Exactly solvable pieces for the spin-1 Heisenberg model on a 2/9-depleted kagome lattice, J = (1/4, 1, 1/3)

Spins 1 sit on an infinite kagome lattice with 2/9 of its sites removed. Its 2D cell has seven sites (A, B1 to B4, C1, C2), and C1(0,1) is C1 shifted by (0,1) cells. Each cell's ten bonds form three symmetry classes:
class 1, J₁ = 1/4: A–B1, A–B2, A–B3, A–B4 (making four-arm stars)
class 2, J₂ = 1: B1–C1, B2–C2, B3–C1(0,1), B4–C2(1,−1) (making three-site paths)
class 3, J₃ = 1/3: B1–B2, B3–B4 (making dimers)
H = Σ J Sᵢ·Sⱼ counts each bond once, with ħ = 1. Bound the ground-state energy per site, e.

Decimal bounds are rounded outwards (lower ones down, upper ones up). Gaps and percentages come from the printed numbers.

Let cₖ be the mean of ⟨S·S⟩ over class k. The classes have 4/7, 4/7 and 2/7 bonds per site, so e = (1/7)c₁ + (4/7)c₂ + (2/21)c₃. An operator inequality on a small piece, averaged over its symmetry copies, constrains c₁, c₂ and c₃ in any state. Minimizing e under such constraints gives a lower bound. A piece's sites are numbered as listed, and a sum of spins shares its letter with its quantum number.

Single bonds allow −2 ≤ c₁, c₂, c₃ ≤ 1, so e ≥ −34/21, with the optimum c = (−2, −2, −2).

Stars.
(a) On the two-arm star {C1, B1, B3(0,−1)}, K = S₂+S₃ and T = S₁+K give S₁·K = (1/2)T(T+1) − (1/2)K(K+1) − 1, with minimum −3 at (K, T) = (2, 1) (next −2 at (1, 0), then −1 at (1, 1) and (2, 2)). Its two bonds of class 2 give 2c₂ ≥ −3, which the last optimum's −4 violates.
(b) On the three-arm star {B1, A, B2, C1}, K = S₂+S₃+S₄ and T = S₁+K give S₁·K = (1/2)T(T+1) − (1/2)K(K+1) − 1, with minimum −4 at (K, T) = (3, 2) (next −3 at (2, 1), then −2 at (1, 0)). Its bonds 1–2 (class 1), 1–4 (class 2) and 1–3 (class 3) give c₁ + c₂ + c₃ ≥ −4, which the last optimum's −6 violates.
(c) On the four-arm star {A, B1, B2, B3, B4}, K = S₂+S₃+S₄+S₅ and T = S₁+K give S₁·K = (1/2)T(T+1) − (1/2)K(K+1) − 1, with minimum −5 at (K, T) = (4, 3) (next −4 at (3, 2), then −3 at (2, 1)). Its four bonds of class 1 give 4c₁ ≥ −5, which the last optimum's −8 violates.
By (a), (b) and (c), e = (5/21)(2c₂) + (2/21)(c₁ + c₂ + c₃) + (1/84)(4c₁) ≥ −5/7 − 8/21 − 5/84 = −97/84, now at c = (−5/4, −3/2, −5/4).

Simplices.
(d) On the triangle {A, B1, B2}, T = S₁+S₂+S₃ gives S₁·S₂ + S₁·S₃ + S₂·S₃ = (1/2)T(T+1) − 3, with minimum −3 at T = 0 (next −2 at 1, then 0 at 2). Its bonds 1–2, 1–3 (class 1) and 2–3 (class 3) give 2c₁ + c₃ ≥ −3, which the last optimum's −15/4 violates.
The new optimum also rests on a piece of an earlier kind.
(e) The two-arm star {B1, B2, C1} has the levels of (a). Its bonds 1–3 (class 2) and 1–2 (class 3) give c₂ + c₃ ≥ −3, which the last optimum's −11/4 satisfies.
By (e), (a) and (d), e = (1/42)(c₂ + c₃) + (23/84)(2c₂) + (1/14)(2c₁ + c₃) ≥ −1/14 − 23/28 − 3/14 = −31/28, now at c = (−3/4, −3/2, −3/2).

Pieces with weighted inner bonds.
(f) On the tailed triangle {B1, C1, A, B2}, K = S₃+S₄, L = S₂+K and T = S₁+L give 2S₁·L + S₃·S₄ = T(T+1) − L(L+1) + (1/2)K(K+1) − 4, with minimum −7 at (K, L, T) = (1, 2, 1) and (2, 3, 2) (next −6 at (0, 1, 0)). Its bonds 1–3, 3–4 (class 1), 1–2 (class 2) and 1–4 (class 3), counted with their weights, give 3c₁ + 2c₂ + 2c₃ ≥ −7, which the last optimum's −33/4 violates.
By (a) and (f), e = (5/21)(2c₂) + (1/21)(3c₁ + 2c₂ + 2c₃) ≥ −5/7 − 1/3 = −22/21, now at c = (−4/5, −3/2, −4/5).

Trial states give upper bounds.
Point the spins in a plane, with A at 0°, B1 at 240°, B2 at 105°, B3 at 105°, B4 at 240°, C1 at 60°, C2 at 285°, and turn them by 0° and 225° per cell along the two axes. Then c₁ = (1/2)cos 105° + (1/2)cos 120°, c₂ = cos 180° and c₃ = cos 135°, so e ≤ −0.6929.
Put B2, B4 and C1 down and A, B1, B3 and C2 up in every cell. Then 2 of 4, 4 of 4 and 2 of 2 bonds are antiparallel, so c = (0, −1, −1) and e ≤ −2/3 < −0.6666.
On each antiparallel bond of class 2, with i up and j down, now apply exp(−2iθ SˣᵢSʸⱼ), and write s = sin θ, u = cos θ. These gates commute, and a partner of spin S shortens a site's mean spin by u^(2S). Summing 2S over a site's partners gives m = 0 (A), 2 (B1, B2, B3, B4) and 4 (C1, C2). With g = uᵐ⁻¹, a gated bond's ⟨S·S⟩ is multiplied by gᵢgⱼ + s(gᵢ + gⱼ), and any other's by u^(2S) for each partner that its ends don't share:
  c₁ = 0
  c₂ = −u⁴ − su − su³
  c₃ = −u⁴
At s = 0.33, c ≈ (0, −1.3832, −0.7941) and e ≤ −0.8660.
Or isolate the two-arm stars {C1, B1, B3(0,−1)} and {C2, B2, B4(−1,1)}, repeated in every cell, and leave the other spin unpolarized. Rotation-averaged ground states make all other bonds vanish. On {C1, B1, B3(0,−1)}, the levels are those of (a). So e ≤ (−2 × 3)/7 = −6/7 < −0.8571.

Each row keeps the pieces above it, except in the last column. Gaps run from the exact fractions above to the −0.8660 of the gated state, relative to its magnitude.
pieces added | inequalities kept for these pieces (the strongest for each left side) | e ≥ | gap | e ≥ from these and single bonds
single bonds | 6 | −1.6191 | 87% | −1.6191
stars | 6 | −1.1548 | 33% | −1.1548
simplices | 1 | −1.1072 | 28% | −1.4048
pieces with weighted inner bonds | 16 | −1.0477 | 21% | −1.2858
The last column also rests on:
  for simplices, e = (4/7)c₂ + (1/42)c₃ + (1/14)(2c₁ + c₃) ≥ −8/7 − 1/21 − 3/14 = −59/42
  for pieces with weighted inner bonds, e = (10/21)c₂ + (1/21)(3c₁ + 2c₂ + 2c₃) ≥ −20/21 − 1/3 = −9/7
Of the inequalities kept in all rows together, 17 aren't printed above, as no bound in the table needs them.

So −1.0477 ≤ e ≤ −0.8660. The gated state leaves slack 0.2336 in (a) and 2.6454 in (f). Multiplied by 5/21 and 1/21, that is 31% and 69% of the gap of 0.1817. With e ≤ −0.8660, the inequalities above force −1.250 ≤ c₁ ≤ 0.938; −1.500 ≤ c₂ ≤ −1.118; c₃ ≥ −1.882. Separable pairs have c₂ ≥ −1, so there are entangled bonds in class 2.

Varying J₁ alone also uses:
  8c₁ + 2c₃ ≥ −8, from weights 2 (1–2, 1–3, 1–4, 1–5) and 1 (2–3, 4–5) on the bow tie {A, B1, B2, B3, B4}
The bound is then a broken line:
J₁ | optimal c | e ≥
0 to 1/4 | (−1/3, −3/2, −3/2) | −1 − (4/21)J₁
1/4 to 2/3 | (−4/5, −3/2, −4/5) | −14/15 − (16/35)J₁
2/3 to 2 | (−5/4, −3/2, 1) | −16/21 − (5/7)J₁